Grand potential of free fermions on the stacked trellis lattice with two types of bond at T = 1

The infinite stacked trellis lattice has sites A and B in each cell (r₁,r₂,r₃). With a bare letter meaning cell 0, the bonds of type 1 are the translates of A–A(0,0,1), A–B, A–B(−1,0,0), A–B(0,−1,0) and B–B(0,0,1); those of type 2 are the translates of A–A(1,0,0) and B–B(1,0,0). Spinless fermions hop with the one-particle matrix h, whose elements are −2 on type 1 and −1 on type 2, at zero chemical potential. With Boltzmann's constant 1, bound W = −T ln 2 − Ω, where Ω is the grand potential per site.

Bounds are rounded outwards (lower ones down, upper ones up), and the gaps between them come from the printed numbers.

Over h's eigenvalues ε, Ω = ⟨ε⟩/2 − T⟨ln 2cosh(ε/2T)⟩. So W is the mean of g(x) = ln cosh((1/2)√x) over the spectrum of x = h². As a sum of T ln(1 + x/ν²) over Matsubara frequencies ν, g has derivatives of alternating sign. The largest absolute row sum of h is 12, so x ≤ 144.

Summing the squares in a row of hᵏ gives the diagonal of h²ᵏ.
h²: 5×2² + 2×1² = 22; h⁴: 22² + 6×8² + 18×4² + 2×1² = 1158; h⁶: 2×108² + 3×100² + 2×63² + 31×24² + 3×16² + 2×14² + 14×12² + 6×8² + 8×6² + 2×1² = 82972.

For k = 0, 1, …, the moments mₖ = ⟨xᵏ⟩ begin 1, 22, 1158, 82972, 7107654, 687003732, 72256409244, 8063606142712. The means of (144 − x)xᵏ begin 122, 2010, 83780, 4840314, 336498444, 26672128164.

A Gauss, Radau or Lobatto rule replaces the spectrum by a few weighted nodes with the same moments up to order K, fixing none, one or both ends of x's range as nodes. The others are the roots of a polynomial that is orthogonal under the weight which vanishes at those ends. The rule integrates a Hermite interpolant of g, whose remainder has one sign, so rules with a node at 0 give lower bounds and the others upper bounds.
K = 1: Lobatto gives (61/72) g(0) + (11/72) g(144), so W ≥ 0.810.
   Gauss gives g(22), so W ≤ 1.662.
K = 2: Radau gives (337/579) g(0) + (242/579) g(579/11), so W ≥ 1.226.
   Radau gives 0.9567 g(1005/61) + (337/7779) g(144) ≈ 1.295 + 0.230, so W ≤ 1.525.
K = 3: Lobatto gives 0.5123 g(0) + 0.4713 g(8378/201) + 0.01636 g(144) ≈ 0 + 1.195 + 0.087, so W ≥ 1.282.
   Gauss, from the roots of 337x² − 28748x + 242210, gives 0.8113 g(9.478) + 0.1887 g(75.83) ≈ 0.723 + 0.691, so W ≤ 1.414.
K = 4: Radau, from the roots of 121105x² − 15071703x + 336577637, gives 0.4315 g(0) + 0.4865 g(29.17) + 0.081957 g(95.284) ≈ 0 + 0.97875 + 0.34320, so W ≥ 1.321.
   Radau, from the roots of x² − 68.2926x + 438.427, gives 0.73789 g(7.1733) + 0.253822 g(61.1193) + 0.008288 g(144) ≈ 0.52569 + 0.81634 + 0.04398, so W ≤ 1.387.

Gaps are relative to the last row's midpoint, W ≈ 1.35, and some odd K are skipped.
K | W ≥ | W ≤ | gap/W
5 | 1.336 | 1.369 | 2.4%
6 | 1.345 | 1.363 | 1.3%
7 | 1.3486 | 1.3575 | 0.66%
8 | 1.3508 | 1.3556 | 0.36%
10 | 1.3523 | 1.3538 | 0.11%
12 | 1.35285 | 1.35328 | 0.032%
14 | 1.35299 | 1.35313 | 0.010%
These rules and 14 exact moments took 0.2 s. The high-temperature series begins with about 2.750 − 6.031 + 28.81 − 187.3 ≈ −161.8, with growing terms. Over a range of T, K = 8 gives:
T | W ≥ | W ≤
4 | 0.613607 | 0.613608
2 | 0.993566 | 0.993639
1 | 1.3508 | 1.3556
1/2 | 1.586 | 1.622
1/4 | 1.711 | 1.786

Now reverse the hopping's sign on the B–B(0,0,1) bonds.
h²: 5×2² + 2×1² = 22; h⁴: 22² + 18×4² + 2×1² = 774; h⁶: 3×68² + 2×63² + 2×60² + 24² + 3×16² + 2×14² + 14×12² + 24×8² + 8×6² + 2×1² = 34588.
The moments become 1, 22, 774, 34588, 1809990, 105520212, …, first differing at m₂. With the same K for both models, it takes K = 3 to prove that this lowers Ω, by W ≥ 1.450 against the old bound, W ≤ 1.414.